Be₃He¹³⁺ as a rectangle: a two-sided bound from Temple's inequality, with the next level bounded by Sturmians

An electron moves around these fixed nuclei, with positions (x, y, z) in bohr:
  1: charge 2 at (0.358, 0.256, 0)
  2: charge 4 at (0.358, −0.144, 0)
  3: charge 4 at (−0.202, 0.256, 0)
  4: charge 4 at (−0.202, −0.144, 0)
E is the ground-state energy. In atomic units, without the constant repulsion between the nuclei, H = −∇²/2 + V, where V is the sum over the nuclei of −(charge)/(distance from the nucleus). Write Δ for ∇².
A variational calculation with many Gaussians gives E ≈ −30.554 (computed). It guides the search, but the proof does not rely on it. The task is to bound E from both sides, without a basis set. Proved bounds are rounded outwards at each step, and the window comes from the printed bounds.

Let E₁ be the next level among states that are even in z, as the lowest one is. On these states (H − E)(H − E₁) ≥ 0, as no level lies between. For a trial state with mean ⟨H⟩ < E₁ and variance σ² = ⟨H²⟩ − ⟨H⟩², that gives
  ⟨H⟩ − σ²/(E₁ − ⟨H⟩) ≤ E ≤ ⟨H⟩ (Temple's inequality).
E₁ may be replaced by a proved lower bound that is still above ⟨H⟩, but not by a variational estimate, which is too high. So first bound E₁ from below.

Let T = (k² − ∇²)/2. By the Birman–Schwinger principle, H has as many levels below −k²/2 as −kT⁻¹V has eigenvalues above k. For one nucleus of charge Z, that operator's eigenvalues are Z/n, and its eigenfunctions are the Sturmians of shell n, which are hydrogen-like orbitals that all have the exponent k. Keep the shells n ≤ N on each nucleus, and raise its other eigenvalues to Z/(N + 1). In the inner product ⟨f|T|g⟩, that gives
  −kT⁻¹V ≤ C + F,
where the number C is the sum of Z/(N + 1) over the nuclei, and F is the sum of Z(1/n − 1/(N + 1)) times the projection on each shell that is kept. F has finite rank, so its eigenvalues are those of a small matrix of the Sturmians' overlaps. These are polynomials times exponentials, such as (1 + kR) exp(−kR) for two 1s Sturmians a distance R apart. If C plus F's second largest eigenvalue on these states is at most k, then E₁ ≥ −k²/2. Here are the smallest such k, rounded up, as shells are added:
  N | size of the matrix | C | k | F's two largest eigenvalues | −k²/2, rounded down
  1 | 4 | 7.000 | 9.01 | 2.280, 2.006 | −40.6
  2 | 16 | 4.667 | 7.47 | 3.687, 2.800 | −28.0
  3 | 40 | 3.500 | 7.02 | 4.830, 3.511 | −24.7
At k = 7.02, the condition was verified in interval arithmetic, which proves E₁ ≥ −24.7.

Terms that are alike share a coefficient, and are written as sums:
  Σ is over all the nuclei
  Σ_A is over nucleus 1
  Σ_C is over nucleus 3
  Σ_K is over the pair (1, 2), 0.40 apart
  Σ_L is over the pair (3, 4), 0.40 apart
  Σ_M is over the pair (1, 3), 0.56 apart
  Σ_N is over the pair (2, 4), 0.56 apart
  Σ_O is over the pair (1, 4), 0.69 apart
  Σ_P is over the pair (2, 3), 0.69 apart
Inside a sum, a is the electron's distance from the first nucleus and b from the second. So |∇a| = 1 and Δa = 2/a, and c = ∇a·∇b is the cosine of the angle between the directions to the two nuclei. Also r² = x² + y² + z².

Now take ψ = P, with P a combination of Slater-like functions, so that Hψ = VP − ΔP/2. The variance is the mean square of Hψ/ψ − ⟨H⟩, the deviation of the local energy. The tables of regions show where that is large, but do not steer the search. Each round scans a fixed list of functions, with exponents and constants sized from the variational calculation, skipping any that are nearly combinations of those in use. Of the candidates that do not raise ⟨H⟩ too far, it keeps the one that gives the least σ². The others shown are sampled afterwards, favouring a low σ² or ⟨H⟩ but leaving out near-ties with the one kept. These rounds are only computed, and the last state is then treated rigorously.

Using the computed E, draw an exponent at random near 0.9√(−2E), and round it. Start with equal orbitals on all the nuclei, P = Σ(exp(−6.8a)).
Then ⟨H⟩ ≈ −27.68 and σ² ≈ 290. Temple's correction is about 290/3.0 ≈ 97.

Round 1. The variance comes from these regions:
  region | probability | share of σ² | mean deviation there
  within 0.1 of nucleus 1 | 3% | 50% | 49
  within 0.1 of nucleus 2 | 3% | 11% | 21
  within 0.1 of nucleus 3 | 3% | 11% | 19
  within 0.1 of nucleus 4 | 3% | 11% | 19
  in between | 85% | 17% | −4
  over 0.5 from every nucleus | 3% | under 0.5% | −3.1
Some of the candidates have these Laplacians:
  f = Σ_O(ab exp(−5a − 5b)), Δf = Σ_O((2a/b + 2b/a − 10a(2 + c) − 10b(2 + c) + 2c + 50ab(1 + c)) exp(−5a − 5b)).
  f = Σ_N((a + b)² exp(−3.4a − 3.4b)), Δf = Σ_N((4(a + b)/a − 6.8(a + b)²/a + 4(a + b)/b − 6.8(a + b)²/b + 4(1 + c) − 27.2(1 + c)(a + b) + 23.12(1 + c)(a + b)²) exp(−3.4a − 3.4b)).
  f = Σ_N((a − b)² exp(−3.4a − 3.4b)), Δf = Σ_N((4(a − b)/a − 6.8(a − b)²/a − 4(a − b)/b − 6.8(a − b)²/b + 4(1 − c) + 23.12(1 + c)(a − b)²) exp(−3.4a − 3.4b)).
  f = Σ_L((b² − a²) exp(−20b)), Δf = Σ_L((40a²/b − 120b − 400a² + 80ac + 400b²) exp(−20b)).
  f = Σ_M(exp(−6.8b)/(1 + a)), Δf = Σ_M((−13.6/(b(1 + a)) + 46.24/(1 + a) − 2/(a(1 + a)²) + 13.6c/(1 + a)² + 2/(1 + a)³) exp(−6.8b)).
  f = exp(−6.8√(0.2 + r²)), Δf = (46.24r²/(0.2 + r²) + 6.8r²/((0.2 + r²)√(0.2 + r²)) − 20.4/√(0.2 + r²)) exp(−6.8√(0.2 + r²)).
  f = Σ_O(exp(−3.4a − 3.4b)/(a + b)), Δf = Σ_O((−6.8/(a(a + b)) − 6.8/(b(a + b)) + 23.12(1 + c)/(a + b) − 2/(a(a + b)²) − 2/(b(a + b)²) + 13.6(1 + c)/(a + b)² + 4(1 + c)/(a + b)³) exp(−3.4a − 3.4b)).
With the coefficients that minimize σ² for each of the 90 candidates, the results include:
  function | its coefficient | ⟨H⟩ | σ²
  Σ_O(ab exp(−5a − 5b)) | 180 | −29.62 | 26.7
  Σ_N((a + b)² exp(−3.4a − 3.4b)) | 14 | −27.81 | 55.2
  Σ_N((a − b)² exp(−3.4a − 3.4b)) | no gain (meaning under about 1%)
  Σ_L((b² − a²) exp(−20b)) | 1.2 | −27.75 | 266
  Σ_M(exp(−6.8b)/(1 + a)) | 1.7 | −27.88 | 264
  exp(−6.8√(0.2 + r²)) | 28 | −29.96 | 29.3
  Σ_O(exp(−3.4a − 3.4b)/(a + b)) | 10 | −28.20 | 154
Keep Σ_O(ab exp(−5a − 5b)). Rounded, P = Σ(exp(−6.8a)) + 200 Σ_O(ab exp(−5a − 5b)).
Then ⟨H⟩ ≈ −29.6 and σ² ≈ 27. Temple's correction is about 27/4.9 ≈ 5.5.

Round 2. The variance comes from these regions:
  region | probability | share of σ² | mean deviation there
  within 0.1 of nucleus 1 | 1% | 9% | 9
  within 0.1 of nucleus 2 | 2% | 3% | within ±0.5
  within 0.1 of nucleus 3 | 2% | 3% | −1
  within 0.1 of nucleus 4 | 1% | 36% | −19
  in between | 90% | 49% | 0.2
  over 0.5 from every nucleus | 4% | under 0.5% | within ±0.05
Some of the candidates have these Laplacians:
  f = Σ_M(exp(−3.4a − 6.8b)), Δf = Σ_M((−6.8/a − 13.6/b + 11.56(5 + 4c)) exp(−3.4a − 6.8b)).
  f = Σ_L(exp(−3.4a − 6.8b)), Δf = Σ_L((−6.8/a − 13.6/b + 11.56(5 + 4c)) exp(−3.4a − 6.8b)).
  f = Σ_A(exp(−10a)), Δf = Σ_A((100 − 20/a) exp(−10a)).
  f = Σ_N(exp(−1.36a − 5.44b)), Δf = Σ_N((−2.72/a − 10.88/b + 1.8496(17 + 8c)) exp(−1.36a − 5.44b)).
  f = Σ_O((a − b) exp(−6.8a)), Δf = Σ_O((2/a − 13.6(a − b)/a − 2/b + 13.6(c − 1) + 46.24(a − b)) exp(−6.8a)).
  f = Σ_N(exp(−6.8b)/(1 + a)), Δf = Σ_N((−13.6/(b(1 + a)) + 46.24/(1 + a) − 2/(a(1 + a)²) + 13.6c/(1 + a)² + 2/(1 + a)³) exp(−6.8b)).
With the coefficients that minimize σ² for each of the 89 candidates, the results include:
  function | its coefficient | ⟨H⟩ | σ²
  Σ_M(exp(−3.4a − 6.8b)) | no gain
  Σ_L(exp(−3.4a − 6.8b)) | 3.7 | −30.08 | 12.8
  Σ_A(exp(−10a)) | −0.24 | −29.77 | 23.2
  Σ_N(exp(−1.36a − 5.44b)) | 3.1 | −30.02 | 13.8
  Σ_O((a − b) exp(−6.8a)) | 0.49 | −29.90 | 20.8
  Σ_N(exp(−6.8b)/(1 + a)) | 1.6 | −29.96 | 15.7
Keep Σ_L(exp(−3.4a − 6.8b)). Rounded, P = Σ(exp(−6.8a)) + 220 Σ_O(ab exp(−5a − 5b)) + 4 Σ_L(exp(−3.4a − 6.8b)).
Then ⟨H⟩ ≈ −30.1 and σ² ≈ 13. Temple's correction is about 13/5.4 ≈ 2.4.

Round 3. The variance comes from these regions:
  region | probability | share of σ² | mean deviation there
  within 0.1 of nucleus 1 | 1% | 11% | 6
  within 0.1 of nucleus 2 | 1% | 4% | −1
  within 0.1 of nucleus 3 | 2% | 3% | −3.3
  within 0.1 of nucleus 4 | 3% | 8% | 1
  in between | 90% | 73% | within ±0.05
  over 0.5 from every nucleus | 3% | 1% | −0.2
Some of the candidates have these Laplacians:
  f = Σ_P((a − b)² exp(−3.4a − 3.4b)), Δf = Σ_P((4(a − b)/a − 6.8(a − b)²/a − 4(a − b)/b − 6.8(a − b)²/b + 4(1 − c) + 23.12(1 + c)(a − b)²) exp(−3.4a − 3.4b)).
  f = Σ_L(exp(−5.44a − 1.36b)), Δf = Σ_L((−10.88/a − 2.72/b + 1.8496(17 + 8c)) exp(−5.44a − 1.36b)).
  f = Σ_N(exp(−3.4a − 3.4b)/(a + b)), Δf = Σ_N((−6.8/(a(a + b)) − 6.8/(b(a + b)) + 23.12(1 + c)/(a + b) − 2/(a(a + b)²) − 2/(b(a + b)²) + 13.6(1 + c)/(a + b)² + 4(1 + c)/(a + b)³) exp(−3.4a − 3.4b)).
  f = Σ_P(exp(−1.36a − 5.44b)), Δf = Σ_P((−2.72/a − 10.88/b + 1.8496(17 + 8c)) exp(−1.36a − 5.44b)).
  f = Σ_A(a exp(−6.8a)), Δf = Σ_A((2/a − 27.2 + 46.24a) exp(−6.8a)).
With the coefficients that minimize σ² for each of the 88 candidates, the results include:
  function | its coefficient | ⟨H⟩ | σ²
  Σ_P((a − b)² exp(−3.4a − 3.4b)) | 5.7 | −30.17 | 11.7
  Σ_L(exp(−5.44a − 1.36b)) | 1.1 | −30.24 | 11.0
  Σ_N(exp(−3.4a − 3.4b)/(a + b)) | 1.1 | −30.14 | 10.2
  Σ_P(exp(−1.36a − 5.44b)) | 1.9 | −30.22 | 10.7
  Σ_A(a exp(−6.8a)) | −1.6 | −30.22 | 11.7
Keep Σ_N(exp(−3.4a − 3.4b)/(a + b)). Rounded, P = Σ(exp(−6.8a)) + 230 Σ_O(ab exp(−5a − 5b)) + 4 Σ_L(exp(−3.4a − 6.8b)) + Σ_N(exp(−3.4a − 3.4b)/(a + b)).
Then ⟨H⟩ ≈ −30.2 and σ² ≈ 10. Temple's correction is about 10/5.5 ≈ 1.8.

Round 4. The variance comes from these regions:
  region | probability | share of σ² | mean deviation there
  within 0.1 of nucleus 1 | 1% | 11% | 4
  within 0.1 of nucleus 2 | 1% | 5% | within ±0.5
  within 0.1 of nucleus 3 | 2% | 5% | −5
  within 0.1 of nucleus 4 | 3% | 5% | 0.9
  in between | 90% | 73% | within ±0.05
  over 0.5 from every nucleus | 3% | 1% | −0.4
Some of the candidates have these Laplacians:
  f = Σ_M(exp(−1.36a − 5.44b)), Δf = Σ_M((−2.72/a − 10.88/b + 1.8496(17 + 8c)) exp(−1.36a − 5.44b)).
  f = Σ_L(ab exp(−5a − 5b)), Δf = Σ_L((2a/b + 2b/a − 10a(2 + c) − 10b(2 + c) + 2c + 50ab(1 + c)) exp(−5a − 5b)).
  f = Σ_K((a − b)² exp(−3.4a − 3.4b)), Δf = Σ_K((4(a − b)/a − 6.8(a − b)²/a − 4(a − b)/b − 6.8(a − b)²/b + 4(1 − c) + 23.12(1 + c)(a − b)²) exp(−3.4a − 3.4b)).
With the coefficients that minimize σ² for each of the 87 candidates, the results include:
  function | its coefficient | ⟨H⟩ | σ²
  Σ_M(exp(−1.36a − 5.44b)) | 1.7 | −30.28 | 8.28
  Σ_L(ab exp(−5a − 5b)) | 15 | −30.22 | 9.42
  Σ_K((a − b)² exp(−3.4a − 3.4b)) | −4.1 | −30.17 | 9.12
  Σ_P(exp(−1.36a − 5.44b)) | 2.4 | −30.33 | 7.70
Keep Σ_P(exp(−1.36a − 5.44b)). Rounded, P = Σ(exp(−6.8a)) + 240 Σ_O(ab exp(−5a − 5b)) + 5 Σ_L(exp(−3.4a − 6.8b)) + 1.5 Σ_N(exp(−3.4a − 3.4b)/(a + b)) + 2 Σ_P(exp(−1.36a − 5.44b)).
Then ⟨H⟩ ≈ −30.3 and σ² ≈ 7.8. Temple's correction is about 7.8/5.6 ≈ 1.4.

Round 5. The variance comes from these regions:
  region | probability | share of σ² | mean deviation there
  within 0.1 of nucleus 1 | 1% | 12% | within ±0.5
  within 0.1 of nucleus 2 | 1% | 4% | −1
  within 0.1 of nucleus 3 | 2% | 9% | 1
  within 0.1 of nucleus 4 | 3% | 6% | 0.7
  in between | 90% | 68% | within ±0.05
  over 0.5 from every nucleus | 3% | 1% | −0.4
Some of the candidates have these Laplacians:
  f = Σ_P(exp(−5a − 5b)), Δf = Σ_P((−10/a − 10/b + 50 + 50c) exp(−5a − 5b)).
  f = Σ_M(exp(−10a − 10b)), Δf = Σ_M((−20/a − 20/b + 200 + 200c) exp(−10a − 10b)).
  f = Σ_C(exp(−6.8a)/(1 + a)), Δf = Σ_C((−13.6/(a(1 + a)) + 46.24/(1 + a) − 2/(a(1 + a)²) + 13.6/(1 + a)² + 2/(1 + a)³) exp(−6.8a)).
With the coefficients that minimize σ² for each of the 86 candidates, the results include:
  function | its coefficient | ⟨H⟩ | σ²
  Σ_P(exp(−5a − 5b)) | no gain
  Σ_M(exp(−10a − 10b)) | no gain
  Σ_L(ab exp(−5a − 5b)) | 60 | −30.44 | 3.89
  Σ_C(exp(−6.8a)/(1 + a)) | −1.1 | −30.34 | 5.62
Keep Σ_L(ab exp(−5a − 5b)). Rounded, P = Σ(exp(−6.8a)) + 180 Σ_O(ab exp(−5a − 5b)) + 7 Σ_L(exp(−3.4a − 6.8b)) + 2 Σ_N(exp(−3.4a − 3.4b)/(a + b)) + 5 Σ_P(exp(−1.36a − 5.44b)) + 60 Σ_L(ab exp(−5a − 5b)).
Then ⟨H⟩ ≈ −30.44 and σ² ≈ 3.9. Temple's correction is about 3.9/5.7 ≈ 0.68.

Round 6. The variance comes from these regions:
  region | probability | share of σ² | mean deviation there
  within 0.1 of nucleus 1 | under 0.5% | 10% | 3
  within 0.1 of nucleus 2 | 1% | 8% | within ±0.5
  within 0.1 of nucleus 3 | 3% | 1% | within ±0.05
  within 0.1 of nucleus 4 | 3% | 9% | −2.3
  in between | 90% | 71% | 0.1
  over 0.5 from every nucleus | 3% | 1% | −0.5
Some of the candidates have these Laplacians:
  f = Σ_L(a exp(−6.8b)), Δf = Σ_L((2/a − 13.6a/b + 46.24a − 13.6c) exp(−6.8b)).
  f = Σ_C(exp(−10a)), Δf = Σ_C((100 − 20/a) exp(−10a)).
  f = x² exp(−6.8√(0.2 + r²))/(0.2 + r²), Δf = (2/(0.2 + r²) − 47.6x²/((0.2 + r²)√(0.2 + r²)) − 14x²/(0.2 + r²)² + 46.24r²x²/(0.2 + r²)² + 34r²x²/((0.2 + r²)²√(0.2 + r²)) + 8r²x²/(0.2 + r²)³) exp(−6.8√(0.2 + r²)).
  f = Σ_N((a + b) exp(−3.4a − 3.4b)), Δf = Σ_N((2/a − 6.8(a + b)/a + 2/b − 6.8(a + b)/b − 13.6(1 + c) + 23.12(1 + c)(a + b)) exp(−3.4a − 3.4b)).
With the coefficients that minimize σ² for each of the 85 candidates, the results include:
  function | its coefficient | ⟨H⟩ | σ²
  Σ_L(a exp(−6.8b)) | 1.9 | −30.446 | 2.59
  Σ_O((a − b) exp(−6.8a)) | 0.44 | −30.466 | 3.22
  Σ_C(exp(−10a)) | no gain
  Σ_N(exp(−1.36a − 5.44b)) | 3.3 | −30.447 | 2.36
  x² exp(−6.8√(0.2 + r²))/(0.2 + r²) | 10 | −30.449 | 3.66
  Σ_N((a + b) exp(−3.4a − 3.4b)) | 4.7 | −30.493 | 2.96
Keep Σ_N(exp(−1.36a − 5.44b)). Rounded, P = Σ(exp(−6.8a)) + 170 Σ_O(ab exp(−5a − 5b)) + 6 Σ_L(exp(−3.4a − 6.8b)) + Σ_N(exp(−3.4a − 3.4b)/(a + b)) + 7 Σ_P(exp(−1.36a − 5.44b)) + 70 Σ_L(ab exp(−5a − 5b)) + 3.3 Σ_N(exp(−1.36a − 5.44b)).
Then ⟨H⟩ ≈ −30.44 and σ² ≈ 2.4. Temple's correction is about 2.4/5.7 ≈ 0.42.

Round 7. The variance comes from these regions:
  region | probability | share of σ² | mean deviation there
  within 0.1 of nucleus 1 | under 0.5% | 11% | 2
  within 0.1 of nucleus 2 | 1% | 10% | −6
  within 0.1 of nucleus 3 | 3% | 3% | 0.5
  within 0.1 of nucleus 4 | 3% | 1% | −0.2
  in between | 90% | 75% | within ±0.05
  over 0.5 from every nucleus | 3% | under 0.5% | −0.1
Some of the candidates have these Laplacians:
  f = Σ_P(exp(−6.8a)/(1 + b)), Δf = Σ_P((−13.6/(a(1 + b)) + 46.24/(1 + b) − 2/(b(1 + b)²) + 13.6c/(1 + b)² + 2/(1 + b)³) exp(−6.8a)).
  f = Σ_K(exp(−3.4a − 3.4b)), Δf = Σ_K((−6.8/a − 6.8/b + 23.12(1 + c)) exp(−3.4a − 3.4b)).
With the coefficients that minimize σ² for each of the 84 candidates, the results include:
  function | its coefficient | ⟨H⟩ | σ²
  Σ_O((a − b) exp(−6.8a)) | 0.44 | −30.467 | 1.89
  Σ_L(a exp(−6.8b)) | no gain
  Σ_N((a + b) exp(−3.4a − 3.4b)) | 2.7 | −30.480 | 2.17
  Σ_P(exp(−6.8a)/(1 + b)) | 0.89 | −30.473 | 2.00
  Σ_K(exp(−3.4a − 3.4b)) | 1.5 | −30.475 | 2.02
Keep Σ_O((a − b) exp(−6.8a)). Rounded, P = Σ(exp(−6.8a)) + 120 Σ_O(ab exp(−5a − 5b)) + 5 Σ_L(exp(−3.4a − 6.8b)) + 0.9 Σ_N(exp(−3.4a − 3.4b)/(a + b)) + 5.1 Σ_P(exp(−1.36a − 5.44b)) + 70 Σ_L(ab exp(−5a − 5b)) + 2.4 Σ_N(exp(−1.36a − 5.44b)) + 0.4 Σ_O((a − b) exp(−6.8a)).
Then ⟨H⟩ ≈ −30.46 and σ² ≈ 1.9. Temple's correction is about 1.9/5.8 ≈ 0.33.
One more round still finds a gain, but only seven rounds were planned, so stop here.

For the last state kept, integration with interval arithmetic on boxes, with separate bounds at the nuclei and far away, gives −30.481 ≤ ⟨H⟩ ≤ −30.448 and σ² ≤ 1.97. Temple's correction is at most 1.97/5.74 ≤ 0.344, which proves −30.825 ≤ E ≤ −30.448, a window of 0.38.